Handy–Bessis bounds for the double well x¹⁰ − x⁸ − 0.1x²

A particle on the whole line has H = ½p² + V, with V = x¹⁰ − x⁸ − 0.1x² and ħ = m = 1. V has local minima of −0.164 at x ≈ ±0.913; a local maximum of 0 at x = 0. Bound the lowest level, E₀.

Bounds, including derived ones, are rounded outwards (lower ones down, upper ones up). Widths come from the printed numbers.

The lowest state has no node, so μₜ = ∫xᵗψ dx are the moments of a positive measure. For a test function h, (H − E)h = R with
  R = −0.5h″ + (x¹⁰ − x⁸ − 0.1x² − E)h.
At E = E₀, ∫Rψ dx = 0. Taking h = xᵗ for even t gives
  μₜ₊₁₀ − μₜ₊₈ − 0.1μₜ₊₂ − Eμₜ − 0.5t(t − 1)μₜ₋₂ = 0
With μ₀ = 1, in terms of E, μ₂, μ₄, μ₆ and μ₈,
  μ₁₀ = E + 0.1μ₂ + μ₈
  μ₁₂ = 1 + E + 0.1μ₂ + Eμ₂ + 0.1μ₄ + μ₈
  μ₁₄ = 1 + E + 6.1μ₂ + Eμ₂ + 0.1μ₄ + Eμ₄ + 0.1μ₆ + μ₈
  μ₁₆ = 1 + E + 6.1μ₂ + Eμ₂ + 15.1μ₄ + Eμ₄ + 0.1μ₆ + Eμ₆ + 1.1μ₈
  μ₁₈ = 1 + 1.1E + 6.11μ₂ + Eμ₂ + 15.1μ₄ + Eμ₄ + 28.1μ₆ + Eμ₆ + 1.2μ₈ + Eμ₈

Their Hankel matrix must be positive. For instance,
  μ₆μ₁₀ − μ₈² = Eμ₆ + 0.1μ₂μ₆ + μ₆μ₈ − μ₈² ≥ 0
  μ₈μ₁₂ − μ₁₀² = −E² − 0.2Eμ₂ + μ₈ − Eμ₈ − 0.01μ₂² − 0.1μ₂μ₈ + Eμ₂μ₈ + 0.1μ₄μ₈ ≥ 0
Where that fails, some h has R > 0, which the integral above forbids at E₀. At E = 0.1,
  h = x⁴ − 10x² + 25.6
  h″ = 12x² − 20
  R = x¹⁴ − 11x¹² + 35.6x¹⁰ − 25.6x⁸ − 0.1x⁶ + 0.9x⁴ − 7.56x² + 7.44
R is positive, with minimum 0.15 at x ≈ ±0.944. As h > 0 too, the local energy E + R/h exceeds E, and E₀ > 0.1 (Barta).
At E = 0.9,
  h = x⁶ − 20x⁴ + 120x² − 140
  h″ = 30x⁴ − 240x² + 240
  R = x¹⁶ − 21x¹⁴ + 140x¹² − 260x¹⁰ + 139.9x⁸ + 1.1x⁶ − 9x⁴ + 26x² + 6
R is positive, with minimum 6.0 at x = 0. Here h changes sign at x ≈ ±1.23. Kept only where h < 0, so that hR < 0, the test function is a trial state of energy below E, so E₀ < 0.9.
The table has the best bounds found as more moments are used, each with an exactly checked h. Diagonalization guides the search for E. The interval's width is relative to the first excitation energy, E₁ − E₀ ≈ 1.73.

moments up to | largest parity block | E₀ | width | seconds
x¹⁰ | 3 | ≥ −0.17 | — | 0.02
x¹² | 4 | ≥ −0.17 | — | 0.02
x¹⁴ | 4 | ≥ 0.12 | — | 0.03
x¹⁶ | 5 | [0.45, 0.78] | 0.19 | 0.04
x²⁰ | 6 | [0.509, 0.592] | 0.048 | 0.03
x²⁴ | 7 | [0.549, 0.574] | 0.014 | 0.05
x²⁸ | 8 | [0.5545, 0.5596] | 0.0029 | 0.06
x³² | 9 | [0.55784, 0.5589] | 6.1×10⁻⁴ | 0.09
x⁴⁰ | 11 | [0.558138, 0.558179] | 2.4×10⁻⁵ | 0.1

Any positive factor may multiply both the measure and the test function, which changes the recursion. With moments up to x²⁰, and factors scaled to the diagonalized state's size:

factor | E₀ | width
exp(−0.4x²) | [0.519, 0.62] | 0.058
exp(−x²) | [0.535, 0.65] | 0.066
exp(−2x²) | [0.45, 0.598] | 0.086
exp(−0.3x⁴) | [0.550, 0.587] | 0.021
exp(−0.7x⁴) | [0.521, 0.5600] | 0.023
exp(−2x⁴) | ≤ 0.81 | —

With the factor exp(−0.3x⁴),
  R = −0.5h″ + 1.2x³h′ + (x¹⁰ − x⁸ − 0.72x⁶ + 1.7x² − E)h
  μₜ₊₁₀ − μₜ₊₈ − 0.72μₜ₊₆ + 0.1(12t + 17)μₜ₊₂ − Eμₜ − 0.5t(t − 1)μₜ₋₂ = 0
At E = 0.5,
  h = x⁸ − 6x⁶ + 12x⁴ − 18x² + 35.4
  h′ = 8x⁷ − 36x⁵ + 48x³ − 36x
  h″ = 56x⁶ − 180x⁴ + 144x² − 36
  R = x¹⁸ − 7x¹⁶ + 17.28x¹⁴ − 25.68x¹² + 56.06x¹⁰ − 76.34x⁸ + 27.512x⁶ + 10.2x⁴ − 2.82x² + 0.3
R is positive, with minimum 0.14 at x ≈ ±0.329. Also h > 0, so E₀ > 0.5.
At E = 0.6,
  h = x¹⁰ − 30x⁸ + 300x⁶ − 650x⁴ + 1140x² − 1920
  h′ = 10x⁹ − 240x⁷ + 1800x⁵ − 2600x³ + 2280x
  h″ = 90x⁸ − 1680x⁶ + 9000x⁴ − 7800x² + 2280
  R = x²⁰ − 31x¹⁸ + 329.28x¹⁶ − 928.4x¹⁴ + 1587.7x¹² − 2931.6x¹⁰ + 3742.2x⁸ − 2182.6x⁶ + 564x⁴ − 48x² + 12
R is positive, with minimum 11 at x ≈ ±0.248. Here h changes sign at x ≈ ±1.49, so E₀ < 0.6.

moments up to | E₀ with this factor | width | seconds
x¹⁰ | ≥ −0.01 | — | 0.01
x¹² | [−0.01, 0.92] | 0.54 | 0.02
x¹⁴ | [0.29, 0.92] | 0.36 | 0.03
x¹⁶ | [0.29, 0.63] | 0.20 | 0.03
x²⁰ | [0.550, 0.587] | 0.021 | 0.03
x²⁴ | [0.551, 0.5595] | 0.0049 | 0.04
x²⁸ | [0.55768, 0.5589] | 7.1×10⁻⁴ | 0.07
x³² | [0.55803, 0.55825] | 1.3×10⁻⁴ | 0.07
x⁴⁰ | [0.5581475, 0.5581539] | 3.7×10⁻⁶ | 0.1

Let E* be the lowest level for odd states. With test functions x exp(−0.3x⁴) h,
  R = −0.5h″ + (1.2x³ − x⁻¹)h′ + (x¹⁰ − x⁸ − 0.72x⁶ + 2.9x² − E)h
  μₜ₊₁₀ − μₜ₊₈ − 0.72μₜ₊₆ + 0.1(12t + 29)μₜ₊₂ − Eμₜ − 0.5t(t + 1)μₜ₋₂ = 0
  μ₁₀ = E − 2.9μ₂ + 0.72μ₆ + μ₈
  μ₁₂ = 3 + E − 2.9μ₂ + Eμ₂ − 5.3μ₄ + 0.72μ₆ + 1.72μ₈
  μ₁₄ = (3750 + 2150E + 6265μ₂ + 1250Eμ₂ − 6625μ₄ + 1250Eμ₄ − 8077μ₆ + 3050μ₈)/1250
At E = 2.24,
  h = x⁸ − 5.7x⁶ + 12.1x⁴ − 19.6x² + 25.8
  h′ = 8x⁷ − 34.2x⁵ + 48.4x³ − 39.2x
  h″ = 56x⁶ − 171x⁴ + 145.2x² − 39.2
  R = x¹⁸ − 6.7x¹⁶ + 17.08x¹⁴ − 27.596x¹² + 49.188x¹⁰ − 71.498x⁸ + 51.362x⁶ − 11.284x⁴ − 2.276x² + 1.008
R is positive, with minimum 0.069 at x ≈ ±1.10. Also h > 0, so E* > 2.24.
At E = 2.38,
  h = x¹⁰ − 10x⁸ + 40x⁶ − 76x⁴ + 122x² − 154
  h′ = 10x⁹ − 80x⁷ + 240x⁵ − 304x³ + 244x
  h″ = 90x⁸ − 560x⁶ + 1200x⁴ − 912x² + 244
  R = x²⁰ − 11x¹⁸ + 49.28x¹⁶ − 108.8x¹⁴ + 184.1x¹² − 348.66x¹⁰ + 438.96x⁸ − 209.52x⁶ − 12.52x⁴ + 23.04x² + 0.52
R is positive, with minimum 0.47 at x ≈ ±0.811. Here h changes sign at x ≈ ±1.54, so E* < 2.38.
Moments up to x⁴⁰ put E* in [2.285407, 2.2854224], and E* − E₀ in [1.7272531, 1.7272749].